The transverse-field Ising model on a square gyrobicupola, at Γ = 3

With Pauli matrices on 16 sites, H = C − Γ Σ Xᵢ and C = Σ J ZᵢZⱼ over 32 bonds:
J = 1 on the path 1–2–…–8, 1–8, 1–9, 1–16, 2–9, 2–13, 3–10, 3–13, 4–10, 4–14, 5–11, 5–14, 6–11, 6–15, 7–12, 7–15, 8–12, 8–16, 9–10, 9–12, 10–11, 11–12, 13–14, 13–16, 14–15, 15–16
Bound the lowest energy E₀.

Bounds are rounded outwards (lower ones down, upper ones up), and the values g(b) are rounded down before they are summed. Errors come from the printed bounds.

C is least, −16, in 136 configurations, such as {4,8,9,11,13,15} down, which frustrates 1–2, 1–16, 2–3, 3–10, 5–6, 5–14, 6–7, 7–12. So −16 − 16×3 = −64 ≤ E₀ ≤ −48, the energy with every X = 1. Give each site half of its bonds' energy, of size at most ½Σ|J|. Xᵢ anticommutes with that, so E₀ ≥ −16×√(3² + 2²) ≥ −57.689. That ignores frustration. Sharing out only 0.85C, and bounding the rest by C's minimum, E₀ ≥ −0.15×16 − 16×√(3² + 1.7²) ≥ −57.572.

No off-diagonal element is positive, so E₀ ≥ min Hψ/ψ over configurations, for any ψ > 0 (Barta). Take ψ = r^(C/2) with r = 0.8665. If flipping site i raises C by 2bᵢ, then Hψ/ψ = Σ g(bᵢ) with g(b) = −b/2 − 3×0.8665ᵇ, which is at least −3.692 at b = 4, −3.253 at 2, −3 at 0, −2.996 at −2, −3.322 at −4. The worst configuration at each value of C:
C | configurations | down spins of the worst | Hψ/ψ
−16 | 136 | {4,8,9,11,13,15} | 6g(4) + 4g(2) + 6g(0) ≥ −53.164
−12 | 1632 | {1,4,9,11,13,15} | 4g(4) + 6g(2) + 4g(0) + 2g(−2) ≥ −52.278
−8 | 7272 | {4,8,9,11,13} | 5g(4) + 2g(2) + 6g(0) + 2g(−2) + g(−4) ≥ −52.28
−4 | 15,216 | {3,4,7,9,11} | 4g(4) + 3g(2) + 3g(0) + 5g(−2) + g(−4) ≥ −51.829
0 | 18,738 | {4,9,11,13} | 4g(4) + g(2) + 5g(0) + 3g(−2) + 3g(−4) ≥ −51.975
4 | 13,520 | {3,4,9,11} | 3g(4) + 2g(2) + 3g(0) + 4g(−2) + 4g(−4) ≥ −51.854
8 | 6248 | {3,9,11} | 3g(4) + g(2) + 2g(0) + 5g(−2) + 5g(−4) ≥ −51.919
12 | 2064 | {1,3,9} | g(4) + 3g(2) + g(0) + 5g(−2) + 6g(−4) ≥ −51.363
16 | 596 | {3,9} | 2g(4) + 2g(0) + 4g(−2) + 8g(−4) ≥ −51.944
20 | 80 | {1,2} | 2g(2) + g(0) + 4g(−2) + 9g(−4) ≥ −51.388
24 | 32 | {1} | g(4) + 4g(−2) + 11g(−4) ≥ −52.218
32 | 2 | {} | 16g(−4) ≥ −53.152
So Barta's bound is E₀ ≥ −53.164.

The eigenvector certifies −50.47501 ≤ E₀ ≤ −50.47500. It has mean X ≈ 0.95, and weight ≈ 0.025 on the 136 minima of C. Optimized Barta and Rayleigh bounds, with sizes counted after symmetry, and errors from that upper end relative to the 2.475 that it gains below −48:
  log ψ ∝ C (1 parameter): −53.156 (108%) and −50.428 (1.9%)
  a weight per bond (3 parameters): −52.591 (85%) and −50.436 (1.6%)
  + ZᵢZⱼ at distance 2 (8 parameters, 0.1 s): −50.898 (17%) and −50.4734 (0.065%)
  + all ZᵢZⱼ (12 parameters, 0.1 s): −50.690 (8.7%) and −50.47463 (0.015%)
  + any function of each bᵢ (16 parameters, 0.2 s): −50.563 (3.6%) and −50.47491 (<0.01%)
Minimizing ⟨H⟩ subject only to ⟨O†O⟩ ≥ 0 needs no enumeration. It gives −50.578 (4.2%; 38 moments) with O spanned by 1 and single Paulis, −50.578 (4.2%; 100 moments) with bond ZZ too and −50.4786 (0.15%; 785 moments, 2 s) with all bond strings.

The two simple lower bounds at other fields, each retuned, with wC shared out among the sites and the rest bounded by C's minimum:
Γ | w | anticommutation ≥ | r | Barta ≥ | E₀ ≤
0.25 | 0.05 | −19.51 | 0.533 | −17.91 | −17.27
1 | 0.3 | −29.86 | 0.726 | −25.78 | −23.10
10 | 1 | −163.17 | 0.9532 | −161.88 | −160.77